Blume–Capel model on the two-sublattice bcc lattice, with J₁, J₂, h and D

The infinite two-sublattice bcc lattice consists of the integer points (x, y, z) with all three coordinates even (type A) or all odd (type B), with metric R² = x² + y² + z². Each site has a spin S = 0 or ±1, and H = Σ J SᵢSⱼ + Σ D Sᵢ² − Σ h Sᵢ, counting each pair once, with couplings labelled by symmetry class.

class | R² | example | pairs per site
1 | 3 | (0,0,0) to (1,1,1), A–B | 4
2 | 4 | (0,0,0) to (2,0,0), A–A | 3/2

Bound the ground-state energy per site, E₀, for (J₁, J₂, h, D) = (5, −2, 38, 6), (3, 3, 10, 1) and (5, 4, 16, 9).

With spatial averages M = ⟨S⟩, Q = ⟨S²⟩ and C = ⟨SᵢSⱼ⟩, the energy per site is E = 4J₁C₁ + (3/2)J₂C₂ − (1/2)hM_A − (1/2)hM_B + (1/2)DQ_A + (1/2)DQ_B. An inequality that holds in every state of a small cluster can be averaged over all the cluster's symmetry images. That makes it a linear constraint on these moments in any configuration, periodic or not. Below, a, b, c, … are the values on a cluster's sites, in order, and brackets give the classes of their pairs. Each step adds a constraint that the last optimum violates, and minimizes E again. The steps were picked from a wider search, with the final certificate known.

For (5, −2, 38, 6), E = −19M_A − 19M_B + 3Q_A + 3Q_B + 20C₁ − 3C₂. Term by term, E ≥ −61 at the moments (M_A, M_B, Q_A, Q_B, C₁, C₂) = (1, 1, 0, 0, −1, 1).
On the site a (0,0,0) [type A], the integer N = a has ⟨N⟩ = M_A and ⟨N²⟩ = Q_A, so N(N−1) ≥ 0 gives L₁ = −M_A + Q_A ≥ 0. It was −1 at the last optimum; now linear programming gives E ≥ −58 at (1, 1, 1, 0, −1, 1).
On (1,1,1) [type B], (a)(a−1) ≥ 0 gives L₂ = −M_B + Q_B ≥ 0. It was −1; now E ≥ −55 at (1, 1, 1, 1, −1, 1).
On (0,0,0), (1,1,1) [types AB; in class 1], (a+b−1)(a+b−2) ≥ 0 gives L₃ = 2 − 3M_A − 3M_B + Q_A + Q_B + 2C₁ ≥ 0. It was −4; now E ≥ −89/3 at (1, −1/3, 1, 1, −1, 1).
On the sites of L₃, (a+b)(a+b−1) ≥ 0 gives L₄ = −M_A − M_B + Q_A + Q_B + 2C₁ ≥ 0. It was −2/3; now E ≥ −26 at (1, 0, 1, 1, −1/2, 1).
On the sites of L₃, −a − b + ab ≥ −1 in all 3² states, so L₅ = 1 − M_A − M_B + C₁ ≥ 0. It was −1/2; now E ≥ −19 at (1, 0, 1, 0, 0, 1).
The certificate is E + 19 = L₁ + L₂ + 2L₄ + 16L₅ + 3(1 − C₂), in which no term is negative. From above, a search of periodic cells suggests S = +1 on type A and S = 0 on type B. Per cell SᵢSⱼ sums to 0 over 8 and 3 over 3 pairs, which matches the optimum, so E₀ = −19.
Relative to the ordering energy (a uniformly random configuration’s energy minus this one’s), 4 + 19 = 23, the gap went 183%, 170%, 157%, 46%, 30%, 0, and dropping one constraint reopens it to 17% (L₄) or 30% (L₅). Dropping just L₁ or L₂ costs nothing. For general couplings the multipliers are (h + D − 8J₁)/4 on L₁, (h + D − 8J₁)/4 on L₂, (8J₁ − h + D)/4 on L₄, (h − D)/2 on L₅, 0 on (1 − M_A) and −3J₂/2 on (1 − C₂). Varying h alone, the proof holds for 34 ≤ h ≤ 46. Below 34 the structure is beaten by S = +1 on type A and S = −1 on type B, with moments (1, −1, 1, 1, −1, 1). Above 46 it is beaten by S = +1 everywhere, with moments (1, 1, 1, 1, 1, 1).

For (3, 3, 10, 1), E = −5M_A − 5M_B + (1/2)Q_A + (1/2)Q_B + 12C₁ + (9/2)C₂. With L₁ to L₅, E ≥ −31/2 at (1, −1, 1, 1, −1, −1).
On (0,0,0), (2,0,0) [types AA; in class 2], (a+b)(a+b−1) ≥ 0 gives L₆ = −M_A + Q_A + C₂ ≥ 0. It was −1, but (0, 0, 1, 1, −1, −1) still reaches −31/2.
On the triangle a (0,0,0), b (2,0,0), c (1,1,1) [types AAB; ac, bc in class 1; ab in 2], (a+b+c)(a+b+c−1) ≥ 0 gives L₇ = −2M_A − M_B + 2Q_A + Q_B + 4C₁ + 2C₂ ≥ 0. It was −3; now E ≥ −11 at (−1, 1, 1, 1, −1, 0).
On the sites of L₆, a + b + ab ≥ −1 in all 3² states, so L₈ = 1 + 2M_A + C₂ ≥ 0. It was −1; now E ≥ −101/10 at (−3/5, 3/5, 1, 1, −1, 1/5).
On the sites of L₇, (2a+2b+3c)(2a+2b+3c−1) ≥ 0 gives L₉ = −4M_A − 3M_B + 8Q_A + 9Q_B + 24C₁ + 8C₂ ≥ 0. It was −24/5; now E ≥ −169/18 at (−1/3, 7/9, 1, 1, −5/9, −1/3).
On the sites of L₇, ab + ac + bc ≥ −1 in all 3³ states, so L₁₀ = 1 + 2C₁ + C₂ ≥ 0. It was −4/9; now E ≥ −17/2 at (0, 1, 1, 1, 0, −1).
The certificate is E + 17/2 = 4L₅ + L₇ + (1/2)L₈ + 2L₁₀ + (3/2)(1 − Q_A) + (1/2)(1 − Q_B). Take S = −1 where x + y + z ≡ 0 mod 4; otherwise S = +1 (4-site cell). Per cell SᵢSⱼ sums to 0 over 16 and −6 over 6 pairs, which matches the optimum, so E₀ = −17/2.
Relative to the ordering energy, 2/3 + 17/2 = 55/6, the gap went 76%, 76%, 27%, 17%, 9.7%, 0, and dropping one constraint reopens it to 16% (L₅) or 9.7% (L₁₀). Dropping just L₇ or L₈ costs nothing. As C₂ = −1 − L₅ + L₇ + (1/2)L₈ − (3/2)L₁₀ + 2(1 − Q_A) + (1 − Q_B), and C₂ ≥ −1 always, any configuration within ε of E₀ has −1 ≤ C₂ ≤ −1 + 2ε.

For (5, 4, 16, 9), E = −8M_A − 8M_B + (9/2)Q_A + (9/2)Q_B + 20C₁ + 6C₂. With L₁ to L₁₀, E ≥ −29/4 at (−1/2, 1, 1/2, 1, −1/2, 0).
The certificate is E + 29/4 = (9/8)L₂ + (9/4)L₄ + (7/2)L₅ + (9/8)L₇ + (15/4)L₁₀. Take S = −1 where x + y + z ≡ 0 mod 4; S = 0 for 2; otherwise S = +1 (4-site cell). Per cell SᵢSⱼ sums to −8 over 16 and 0 over 6 pairs, which matches the optimum, so E₀ = −29/4.
Relative to the ordering energy, 6 + 29/4 = 53/4, dropping one constraint reopens the gap to 1.5% (L₂), 13% (L₅), 4.9% (L₇) or 3.1% (L₁₀). Dropping just L₄ costs nothing. The simpler choice of S = +1 on type A and S = −1 on type B has moments (1, −1, 1, 1, −1, 1), so the certificate's nonzero term is L₂ = 2, and it lies (9/8)·2 = 9/4 above the lower bound.

The searches whose results were kept took 0.4 s.